A sum of squares for a compass model in a field on an infinite sawtooth chain

Each site has a spin ½ with Pauli matrices X, Y, Z, and a string is a product of these. H is the sum of h over all shifts of the site numbers by multiples of 2. Enclose the ground-state energy per cell, e₀, for
  (a) h = 3Y₁Y₂ + 3X₁X₃ + 3Z₂Z₃ − 2Z₁ − 2Z₂
  (b) h = Y₁Y₂ + Z₁Z₃ + X₂X₃ − Y₁ − Y₂

Bounds are rounded outwards (lower ones down, upper ones up). Unless stated otherwise, percentages come from the rounded numbers as printed.

(a) Giving each term its own lowest eigenvalue, e₀ ≥ −13. The aim is to write the energy as a constant plus squares A†A, whose means cannot be negative. H is unchanged by shifts. Average the ground state over them, and write ≃ between operators that then have equal means. In A†A, two strings with real coefficients leave a cross term only if they commute, and a relative factor i reverses that. Take
  A₁ = 4 + 2Y₁Y₂ + 2X₁X₃ + 2Z₂Z₃ − 2Z₂ − Z₃
    A₁² = 33 + 16Y₁Y₂ + 16X₁X₃ + 20Z₂Z₃ − 20Z₂ − 16Z₃ − 4Y₁Y₂Z₃ − 8X₁Z₂X₃ ≃ 33 + 16Y₁Y₂ + 16X₁X₃ + 20Z₂Z₃ − 20Z₂ − 16Z₁ − 4Y₁Y₂Z₃ − 8X₁Z₂X₃
  A₂ = 4 + 8Z₂Z₃ − 2Z₂ − iY₁X₂ + 2iX₁Y₃ − 5iZ₂X₃Y₄ + 5iZ₂Y₃X₅
    A₂†A₂ = 139 + 64Z₂Z₃ − 16Z₂ − 32Z₃ + 16Y₁Y₂Z₃ + 32X₁Z₂X₃ + 80Y₃Y₄ + 80X₃X₅ − 4Y₁Y₂ + 20X₁Z₂X₅ ≃ 139 + 64Z₂Z₃ − 16Z₂ − 32Z₁ + 16Y₁Y₂Z₃ + 32X₁Z₂X₃ + 76Y₁Y₂ + 80X₁X₃ + 20X₁Z₂X₅
Let W = 4A₁² + A₂†A₂, and compare it with the energy term by term:
operator | coefficient in W | in 48h
Y₁Y₂ | 4·16 + 76 = 140 | 144
X₁X₃ | 4·16 + 80 = 144 | 144
Z₂Z₃ | 4·20 + 64 = 144 | 144
Z₁ | 4·(−16) − 32 = −96 | −96
Z₂ | 4·(−20) − 16 = −96 | −96
Y₁Y₂Z₃ | 4·(−4) + 16 = 0 | 0
X₁Z₂X₃ | 4·(−8) + 32 = 0 | 0
X₁Z₂X₅ | 20 | 0
1 | 4·33 + 139 = 271 | 0
So 48h ≃ W − 271 + 4Y₁Y₂ − 20X₁Z₂X₅. As ⟨W⟩ ≥ 0 and no string's mean exceeds 1 in size, e₀ ≥ (−271 − 4 − 20)/48 = −295/48 ≥ −6.1459.

For an upper bound, take these blocks side by side (unnormalized, with Z = 1 on ↑), repeated every four sites:
  5|↑↑↑⟩ + 6|↑↑↓⟩ + |↑↓↑⟩ + |↑↓↓⟩ − 6|↓↑↑⟩ − 7|↓↑↓⟩ + 2|↓↓↑⟩ + |↓↓↓⟩ on sites 1, 2 and 3, with ⟨X₁⟩ = −46/51, ⟨Z₁⟩ = ⟨Z₂Z₃⟩ = −3/17, ⟨Z₂⟩ = 139/153, ⟨X₃⟩ = 50/51, ⟨Y₃⟩ = 0, ⟨Z₃⟩ = −7/51, ⟨X₁X₃⟩ = −8/9, ⟨Y₁Y₂⟩ = −58/153
  |↑⟩ on site 4, with ⟨Y₄⟩ = 0, ⟨Z₄⟩ = 1
A term's mean is the product of its parts' means in the blocks. The terms of h and of its shift by 2 give e₀ ≤ [3·(−58/153) + 3·(−8/9) + 3·(−3/17) − 2·(−3/17) − 2·(139/153) + 3·(50/51)·(−46/51) + 3·(−3/17) − 2·(−7/51) − 2]/2 ≤ −5.3525.

Hence −6.1459 ≤ e₀ ≤ −5.3525, a gap of 15% of the trial energy's depth below the spectrum's mean (at 0). A ring of 12 sites gives −5.680 (uncertified). Of the unrounded lower bound's slack in that ring, in shares rounded to add up, the squares in turn hold 28%, 50%, and the leftover terms 22%.

(b) Term by term, e₀ ≥ −5. Average as before. Take
  A₁ = 6 + 2Y₃Y₄ + 3Z₃Z₅ + 2X₄X₅ − 2Y₃ − 3Y₄ + iZ₂X₃
    A₁†A₁ = 67 + 36Y₃Y₄ + 36Z₃Z₅ + 24X₄X₅ − 36Y₃ − 44Y₄ + 4Z₂Z₃Y₄ − 18Z₃Y₄Z₅ − 6Z₂Y₃Z₅ − 8Y₃X₄X₅ − 4Z₂Z₃ ≃ 67 + 36Y₁Y₂ + 36Z₁Z₃ + 24X₂X₃ − 36Y₁ − 44Y₂ + 4Z₂Z₃Y₄ − 18Z₁Y₂Z₃ − 6Z₂Y₃Z₅ − 8Y₁X₂X₃ − 4Z₂Z₃
  A₂ = 3 + Y₃Y₄ + 4Z₃Z₅ − 2Y₃ + 2iX₃Z₅ + 2iX₂Y₃Z₅ − 2iX₃Y₄Z₅
    A₂†A₂ = 42 + 22Y₃Y₄ + 12Z₃Z₅ − 28Y₃ − 12Y₄ + 12Z₃Y₄Z₅ + 16X₂X₃ ≃ 42 + 22Y₁Y₂ + 12Z₁Z₃ − 28Y₁ − 12Y₂ + 12Z₁Y₂Z₃ + 16X₂X₃
  A₃ = 4 + 4X₂X₃ + Y₁ − Y₂ − 2iX₂Z₃ + 2iX₂Z₃Y₄ − 3iX₂Y₃Z₅
    A₃†A₃ = 51 + 32X₂X₃ + 8Y₁ − 8Y₂ + 8Y₁X₂X₃ − 16Y₃ + 16Y₃Y₄ + 24Z₃Z₅ − 2Y₁Y₂ + 4Z₂Z₃ − 4Z₂Z₃Y₄ + 6Z₂Y₃Z₅ − 8Y₄ ≃ 51 + 32X₂X₃ − 8Y₁ − 16Y₂ + 8Y₁X₂X₃ + 14Y₁Y₂ + 24Z₁Z₃ + 4Z₂Z₃ − 4Z₂Z₃Y₄ + 6Z₂Y₃Z₅
Let W = A₁†A₁ + A₂†A₂ + A₃†A₃:
operator | in W | in 72h
Y₁Y₂ | 36 + 22 + 14 = 72 | 72
Z₁Z₃ | 36 + 12 + 24 = 72 | 72
X₂X₃ | 24 + 16 + 32 = 72 | 72
Y₁ | −36 − 28 − 8 = −72 | −72
Y₂ | −44 − 12 − 16 = −72 | −72
Z₂Z₃Y₄ | 4 − 4 = 0 | 0
Z₁Y₂Z₃ | −18 + 12 = −6 | 0
Z₂Y₃Z₅ | −6 + 6 = 0 | 0
Y₁X₂X₃ | −8 + 8 = 0 | 0
Z₂Z₃ | −4 + 4 = 0 | 0
1 | 67 + 42 + 51 = 160 | 0
So 72h ≃ W − 160 + 6Z₁Y₂Z₃. Thus e₀ ≥ (−160 − 6)/72 = −83/36 ≥ −2.3056.

For an upper bound, take these blocks side by side, repeated every four sites:
  6|↑↑⟩ − i|↑↓⟩ + 6i|↓↑⟩ − |↓↓⟩ on sites 2 and 3, with ⟨Y₂⟩ = ⟨Z₃⟩ = 35/37, ⟨Y₃⟩ = 0, ⟨X₂X₃⟩ = −12/37
  |↑↑⟩ + 6i|↑↓⟩ − i|↓↑⟩ − 6|↓↓⟩ on sites 4 and 5, with ⟨Y₄⟩ = 35/37, ⟨Y₅⟩ = 0, ⟨Z₅⟩ = −35/37, ⟨X₄X₅⟩ = −12/37
The terms of h and of its shift by 2 give e₀ ≤ [(−35/37)·(35/37) − 12/37 − 35/37 + (35/37)·(−35/37) − 12/37 − 35/37]/2 = −2964/1369 ≤ −2.1650.

Hence −2.3056 ≤ e₀ ≤ −2.1650, a gap of 6.5% of the trial energy's depth below the spectrum's mean (at 0). A ring of 12 sites gives −2.188. The squares hold 7%, 31%, 55%, and the leftover terms 7%.